Order of two Bloch levels at T in an orthorhombic lattice with space group Pmma

A particle in the infinite continuum has H = −∇² + V, with

V = 0.2 C₁ − 0.1 C₂ − 0.1 C₃
C₁ = sin x sin z
C₂ = cos y
C₃ = cos y cos z

The coordinates are the phases bᵢ·r of the cell's reciprocal basis, so ∇² = ∂x² + 1.5∂y² + 0.5∂z², with energies in units of ħ²b₁²/2m. Reciprocal vectors G = (h, j, l) have integer entries, and |G|² = h² + 1.5j² + 0.5l².

At Bloch vector k = (0, 1/2, 1/2), sector A is even under (x, y, z) → (−x + π, y, z), (x, −y, z) and (x + π, y, −z). Sector B is even under (−x + π, y, z), and odd under (x, −y, z) and (−x, y, −z). Bound their lowest levels, E_A and E_B, and Δ = E_B − E_A.

Bounds are rounded outwards (lower ones down, upper ones up). Percentages and bounds on Δ come from the printed numbers.

Term by term V ≥ −(0.2×1 + 0.1×1 + 0.1×1) = −0.4, and subdividing the cell proves V ≥ v = −0.324.

Sector A has symmetrized waves of kinetic energy 0.5, 1.5, 1.5, …, of which ten are needed.

function | kinetic energy t | mean square
f₁ = cos(y/2) cos(z/2) | 0.5 | 1/4
f₂ = sin x cos(y/2) sin(z/2) | 1.5 | 1/8
f₃ = cos(y/2) cos(3z/2) | 1.5 | 1/4
f₄ = sin x cos(y/2) sin(3z/2) | 2.5 | 1/8
f₅ = cos(3y/2) cos(z/2) | 3.5 | 1/4
f₆ = cos 2x cos(y/2) cos(z/2) | 4.5 | 1/8
f₇ = sin x cos(3y/2) sin(z/2) | 4.5 | 1/8
f₈ = cos(3y/2) cos(3z/2) | 4.5 | 1/4
f₉ = cos 2x cos(y/2) cos(3z/2) | 5.5 | 1/8
f₁₀ = sin x cos(3y/2) sin(3z/2) | 5.5 | 1/8

C₁f₁ = (1/2) f₂ + (1/2) f₄
C₂f₁ = (1/2) f₁ + (1/2) f₅
C₃f₁ = (1/4) f₁ + (1/4) f₃ + (1/4) f₅ + (1/4) f₈
Vf₁ = −0.075 f₁ + 0.1 f₂ − 0.025 f₃ + 0.1 f₄ − 0.075 f₅ − 0.025 f₈
C₁f₂ = (1/4) f₁ − (1/4) f₃ − (1/4) f₆ + (1/4) f₉
C₂f₂ = (1/2) f₂ + (1/2) f₇
C₃f₂ = −(1/4) f₂ + (1/4) f₄ − (1/4) f₇ + (1/4) f₁₀
Vf₂ = 0.05 f₁ − 0.025 f₂ − 0.05 f₃ − 0.025 f₄ − 0.05 f₆ − 0.025 f₇ + 0.05 f₉ − 0.025 f₁₀

So f₁ has energy θ = 0.5 − 0.075 = 0.425, and squared couplings (after normalization) w₂ = 0.1²/2 = 0.005, w₃ = 0.025² = 0.000625, w₄ = 0.1²/2 = 0.005, w₅ = 0.075² = 0.005625 and w₈ = 0.025² = 0.000625. Orthogonal to f₁ and f₂, H ≥ t + v ≥ 1.5 − 0.324 = 1.176. So E = 0.4145 is a lower bound if the Schur complement of H − E on f₁ and f₂ is nonnegative. Each other function lowers that by at most the product of its couplings over t + v − E, which leaves 1/4 × [[a, b], [b, c]], with
a = 0.0105 − 0.000625/0.7615 − 0.005/1.7615 − 0.005625/2.7615 − 0.000625/3.7615 ≥ 0.00463
c = 0.53025 − 0.0025/0.7615 − 0.0003125/1.7615 − 0.0015625/3.7615 − 0.0015625/4.7615 ≥ 0.52604
|b| = |0.05 − 0.00125/0.7615 + 0.00125/1.7615| ≤ 0.04907
As a > 0 and ac ≥ b², E_A ≥ 0.4145. From above, f₁ + u f₂ has energy (0.425 + 0.1 u + 0.7375 u²)/(1 + 0.5 u²), and u = −0.095 gives E_A ≤ 0.4203.

Sector B starts at t = 0.5, 1.5, 1.5, …, of which ten are needed.

function | t | mean square
g₁ = sin(y/2) sin(z/2) | 0.5 | 1/4
g₂ = sin x sin(y/2) cos(z/2) | 1.5 | 1/8
g₃ = sin(y/2) sin(3z/2) | 1.5 | 1/4
g₄ = sin x sin(y/2) cos(3z/2) | 2.5 | 1/8
g₅ = sin(3y/2) sin(z/2) | 3.5 | 1/4
g₆ = cos 2x sin(y/2) sin(z/2) | 4.5 | 1/8
g₇ = sin x sin(3y/2) cos(z/2) | 4.5 | 1/8
g₈ = sin(3y/2) sin(3z/2) | 4.5 | 1/4
g₉ = cos 2x sin(y/2) sin(3z/2) | 5.5 | 1/8
g₁₀ = sin x sin(3y/2) cos(3z/2) | 5.5 | 1/8

C₁g₁ = (1/2) g₂ − (1/2) g₄
C₂g₁ = −(1/2) g₁ + (1/2) g₅
C₃g₁ = (1/4) g₁ − (1/4) g₃ − (1/4) g₅ + (1/4) g₈
Vg₁ = 0.025 g₁ + 0.1 g₂ + 0.025 g₃ − 0.1 g₄ − 0.025 g₅ − 0.025 g₈
C₁g₂ = (1/4) g₁ + (1/4) g₃ − (1/4) g₆ − (1/4) g₉
C₂g₂ = −(1/2) g₂ + (1/2) g₇
C₃g₂ = −(1/4) g₂ − (1/4) g₄ + (1/4) g₇ + (1/4) g₁₀
Vg₂ = 0.05 g₁ + 0.075 g₂ + 0.05 g₃ + 0.025 g₄ − 0.05 g₆ − 0.075 g₇ − 0.05 g₉ − 0.025 g₁₀

Here θ = 0.5 + 0.025 = 0.525, and w₂ = 0.1²/2 = 0.005, w₃ = 0.025² = 0.000625, w₄ = 0.1²/2 = 0.005, w₅ = 0.025² = 0.000625 and w₈ = 0.025² = 0.000625. Keeping g₁ and g₂, with E = 0.516 below 1.5 − 0.324:
a = 0.009 − 0.000625/0.66 − 0.005/1.66 − 0.000625/2.66 − 0.000625/3.66 ≥ 0.00463
c = 0.5295 − 0.0025/0.66 − 0.0003125/1.66 − 0.0040625/3.66 − 0.0015625/4.66 ≥ 0.52407
|b| = |0.05 − 0.00125/0.66 + 0.00125/1.66| ≤ 0.04886
As a > 0 and ac ≥ b², E_B ≥ 0.516. From above, g₁ + u g₂ has energy (0.525 + 0.1 u + 0.7875 u²)/(1 + 0.5 u²), and u = −0.095 gives E_B ≤ 0.5203.

So far 0.0957 ≤ Δ ≤ 0.1058, which already puts A lower. Now let P project on a sector's n functions of least kinetic energy, listed above or not. Ritz's upper bound ignores the rest. Schur's lower bound keeps the couplings to them, but lowers V to −0.324 among them. Aronszajn's lowers W = V + 0.324 ≥ 0 to WP(PWP)⁻¹PW, and also bounds the second level, which Temple's inequality needs.

sector | n | Ritz (upper) | Schur | Aronszajn | Temple | (upper − best lower)/splitting | time
A | 1 | 0.425 | 0.412 | 0.413 | 0.402 | 12% | 4 ms
A | 3 | 0.4199 | 0.4146 | 0.4147 | 0.4078 | 5.1% | 4 ms
A | 10 | 0.4152833 | 0.4152740 | 0.4152741 | 0.4152345 | 0.0090% | 4 ms
A | 22 | 0.41527470 | 0.41527459 | 0.41527459 | 0.41527374 | 0.00011% | 5 ms
B | 1 | 0.525 | 0.513 | 0.513 | 0.506 | 12% | 5 ms
B | 3 | 0.5199 | 0.5163 | 0.5163 | 0.5132 | 3.5% | 5 ms
B | 10 | 0.5169375 | 0.5169342 | 0.5169342 | 0.5169203 | 0.0032% | 4 ms
B | 22 | 0.51693446 | 0.51693442 | 0.51693442 | 0.51693415 | 3.9×10⁻⁵% | 5 ms

Hence 0.10165972 ≤ Δ ≤ 0.10165987, and A is lower. Among all the levels at this k (uncertified), E_A is band 1 and E_B is band 3.

First-order perturbation theory gives Δ = 0.1. Second order gives 0.425 − 0.005625/1 − 0.005/2 − 0.005625/3 − 0.000625/4 ≈ 0.414844 for A, which is provably too low, by about 0.42% of |Δ|. For B it gives 0.525 − 0.005625/1 − 0.005/2 − 0.000625/3 − 0.000625/4 ≈ 0.516510, which is provably too low, by about 0.42% of |Δ|.

Against E_B ≈ 0.516934426 (from a more precise calculation), at n = 10 the Ritz value, 0.516937419, is 0.000002993 too high and the Schur bound, 0.516934221, is 0.000000205 too low. The omitted part of the state has mean kinetic energy 5.9 and mean potential 0.02 (uncertified), where the bound assumes −0.324. Giving every omitted function the least of their kinetic energies, 5.5, makes the Schur bound 0.516933852, which multiplies its error by 2.8. Using the floor −0.4 instead makes the Schur bound 0.516934172, which multiplies its error by 1.2.